Order of two Bloch levels at k = (0, 0, 1) in a body-centred tetragonal lattice with space group I4̄

A particle in the infinite continuum has H = −∇² + V, with

V = 0.1 C₁ + 0.2 C₂ − 0.3 C₃
C₁ = cos x cos z + cos y cos z
C₂ = cos x sin z − cos y sin z
C₃ = sin x sin y sin 2z

The coordinates are the phases bᵢ·r of the conventional cell's reciprocal basis, so ∇² = ∂x² + ∂y² + 0.75∂z², with energies in units of ħ²b₁²/2m. Reciprocal vectors G = (h, j, l) have integer entries with h + j + l even, and |G|² = h² + j² + 0.75l².

At Bloch vector k = (0, 0, 1), sector A is even under (x, y, z) → (−y, x, −z). Sector B is odd under (−y, x, −z). Bound their lowest levels, E_A and E_B, and Δ = E_B − E_A.

Bounds are rounded outwards (lower ones down, upper ones up). Percentages, and bounds on Δ for this V, come from the printed numbers.

Term by term V ≥ −(0.1×2 + 0.2×2 + 0.3×1) = −0.9, and subdividing the cell proves V ≥ v = −0.401.

Sector A has symmetrized waves of kinetic energy 0.75, 1, 2.75, …, of which eleven are needed.

function | kinetic energy t | mean square
f₁ = cos z | 0.75 | 1/2
f₂ = cos x + cos y | 1 | 1
f₃ = cos x cos y cos z | 2.75 | 1/8
f₄ = sin x sin y sin z | 2.75 | 1/8
f₅ = cos x cos 2z + cos y cos 2z | 4 | 1/2
f₆ = cos x sin 2z − cos y sin 2z | 4 | 1/2
f₇ = cos 2x cos z + cos 2y cos z | 4.75 | 1/2
f₈ = cos 2x sin z − cos 2y sin z | 4.75 | 1/2
f₉ = cos(2x + y) sin 2z − cos(x − 2y) sin 2z | 8 | 1/2
f₁₀ = cos(2x − y) sin 2z − cos(x + 2y) sin 2z | 8 | 1/2
f₁₁ = sin x sin y sin 3z | 8.75 | 1/8

C₁f₁ = (1/2) f₂ + (1/2) f₅
C₂f₁ = (1/2) f₆
C₃f₁ = (1/2) f₄ + (1/2) f₁₁
Vf₁ = 0.05 f₂ − 0.15 f₄ + 0.05 f₅ + 0.1 f₆ − 0.15 f₁₁
C₁f₂ = f₁ + 2 f₃ + (1/2) f₇
C₂f₂ = (1/2) f₈
C₃f₂ = −(1/4) f₉ + (1/4) f₁₀
Vf₂ = 0.1 f₁ + 0.2 f₃ + 0.05 f₇ + 0.1 f₈ + 0.075 f₉ − 0.075 f₁₀

So f₁ has energy θ = 0.75, and squared couplings (after normalization) w₂ = 0.05²×2 = 0.005, w₄ = 0.15²/4 = 0.005625, w₅ = 0.05² = 0.0025, w₆ = 0.1² = 0.01 and w₁₁ = 0.15²/4 = 0.005625. Orthogonal to f₁ and f₂, H ≥ t + v ≥ 2.75 − 0.401 = 2.349. So E = 0.722 is a lower bound if the Schur complement of H − E on f₁ and f₂ is nonnegative. Each other function lowers that by at most the product of its couplings over t + v − E, which leaves 1/2 × [[a, b], [b, c]], with
a = 0.028 − 0.005625/1.627 − 0.0125/2.877 − 0.005625/7.627 ≥ 0.0194
c = 0.556 − 0.01/1.627 − 0.0125/3.627 − 0.01125/6.877 ≥ 0.5447
b = 0.1
As a > 0 and ac ≥ b², E_A ≥ 0.722. From above, f₁ + u f₂ has energy (0.75 + 0.2 u + 2 u²)/(1 + 2 u²), and u = −0.19 gives E_A ≤ 0.732.

Sector B starts at t = 0.75, 1, 2.75, …, of which eleven are needed.

function | t | mean square
g₁ = sin z | 0.75 | 1/2
g₂ = cos x − cos y | 1 | 1
g₃ = sin x sin y cos z | 2.75 | 1/8
g₄ = cos x cos y sin z | 2.75 | 1/8
g₅ = cos x cos 2z − cos y cos 2z | 4 | 1/2
g₆ = cos x sin 2z + cos y sin 2z | 4 | 1/2
g₇ = cos 2x cos z − cos 2y cos z | 4.75 | 1/2
g₈ = cos 2x sin z + cos 2y sin z | 4.75 | 1/2
g₉ = cos(2x + y) sin 2z + cos(x − 2y) sin 2z | 8 | 1/2
g₁₀ = cos(2x − y) sin 2z + cos(x + 2y) sin 2z | 8 | 1/2
g₁₁ = sin x sin y cos 3z | 8.75 | 1/8

C₁g₁ = (1/2) g₆
C₂g₁ = (1/2) g₂ − (1/2) g₅
C₃g₁ = (1/2) g₃ − (1/2) g₁₁
Vg₁ = 0.1 g₂ − 0.15 g₃ − 0.1 g₅ + 0.05 g₆ + 0.15 g₁₁
C₁g₂ = (1/2) g₇
C₂g₂ = g₁ − 2 g₄ + (1/2) g₈
C₃g₂ = −(1/4) g₉ + (1/4) g₁₀
Vg₂ = 0.2 g₁ − 0.4 g₄ + 0.05 g₇ + 0.1 g₈ + 0.075 g₉ − 0.075 g₁₀

Here θ = 0.75, and w₂ = 0.1²×2 = 0.02, w₃ = 0.15²/4 = 0.005625, w₅ = 0.1² = 0.01, w₆ = 0.05² = 0.0025 and w₁₁ = 0.15²/4 = 0.005625. Keeping g₁ and g₂, with E = 0.676 below 2.75 − 0.401:
a = 0.074 − 0.005625/1.673 − 0.0125/2.923 − 0.005625/7.673 ≥ 0.0656
c = 0.648 − 0.04/1.673 − 0.0125/3.673 − 0.01125/6.923 ≥ 0.619
b = 0.2
As a > 0 and ac ≥ b², E_B ≥ 0.676. From above, g₁ + u g₂ has energy (0.75 + 0.4 u + 2 u²)/(1 + 2 u²), and u = −0.32 gives E_B ≤ 0.687.

So far −0.056 ≤ Δ ≤ −0.035, which already puts B lower. Now let P project on a sector's n functions of least kinetic energy, listed above or not. Ritz's upper bound ignores the rest. Schur's lower bound keeps the couplings to them, but lowers V to −0.401 among them. Aronszajn's lowers W = V + 0.401 ≥ 0 to WP(PWP)⁻¹PW, and also bounds the second level, which Temple's inequality needs.

sector | n | Ritz (upper) | Schur | Aronszajn | Temple | (upper − best lower)/splitting | time
A | 1 | 0.75 | 0.56 | 0.58 | −0.60 | 368% | 4 ms
A | 4 | 0.7287 | 0.7237 | 0.7238 | 0.6666 | 11% | 4 ms
A | 10 | 0.72499 | 0.72423 | 0.72423 | 0.70521 | 1.6% | 5 ms
A | 26 | 0.72427212 | 0.72427151 | 0.72427152 | 0.72423965 | 0.0013% | 7 ms
B | 1 | 0.75 | 0.51 | 0.54 | 0.26 | 455% | 4 ms
B | 4 | 0.6824 | 0.6776 | 0.6777 | 0.6349 | 10% | 4 ms
B | 10 | 0.67886 | 0.67809 | 0.67809 | 0.66344 | 1.7% | 5 ms
B | 26 | 0.67812607 | 0.67812536 | 0.67812536 | 0.67809753 | 0.0015% | 6 ms

Hence −0.04614676 ≤ Δ ≤ −0.04614545, and B is lower. Among all the levels at this k (uncertified), E_A is band 2 and E_B is band 1.

First-order perturbation theory gives Δ = 0, missing the splitting. Second order gives 0.75 − 0.005/0.25 − 0.005625/2 − 0.0125/3.25 − 0.005625/8 ≈ 0.72264 for A, which is provably too low, by about 3.5% of |Δ|. For B it gives 0.75 − 0.02/0.25 − 0.005625/2 − 0.0125/3.25 − 0.005625/8 ≈ 0.66264, which is provably too low, by about 34% of |Δ|.

With λV in place of V, the two unrounded second-order sums predict Δ ≈ −0.06 λ².

λ | predicted | certified Δ
−1 | −0.0600 | [−0.0462, −0.0461]
0.25 | −0.00375 | [−0.00367, −0.00366]
0.5 | −0.0150 | [−0.0139, −0.0138]
1 | −0.0600 | [−0.0462, −0.0461]
2 | −0.240 | [−0.128, −0.127]
4 | −0.960 | [−0.307, −0.306]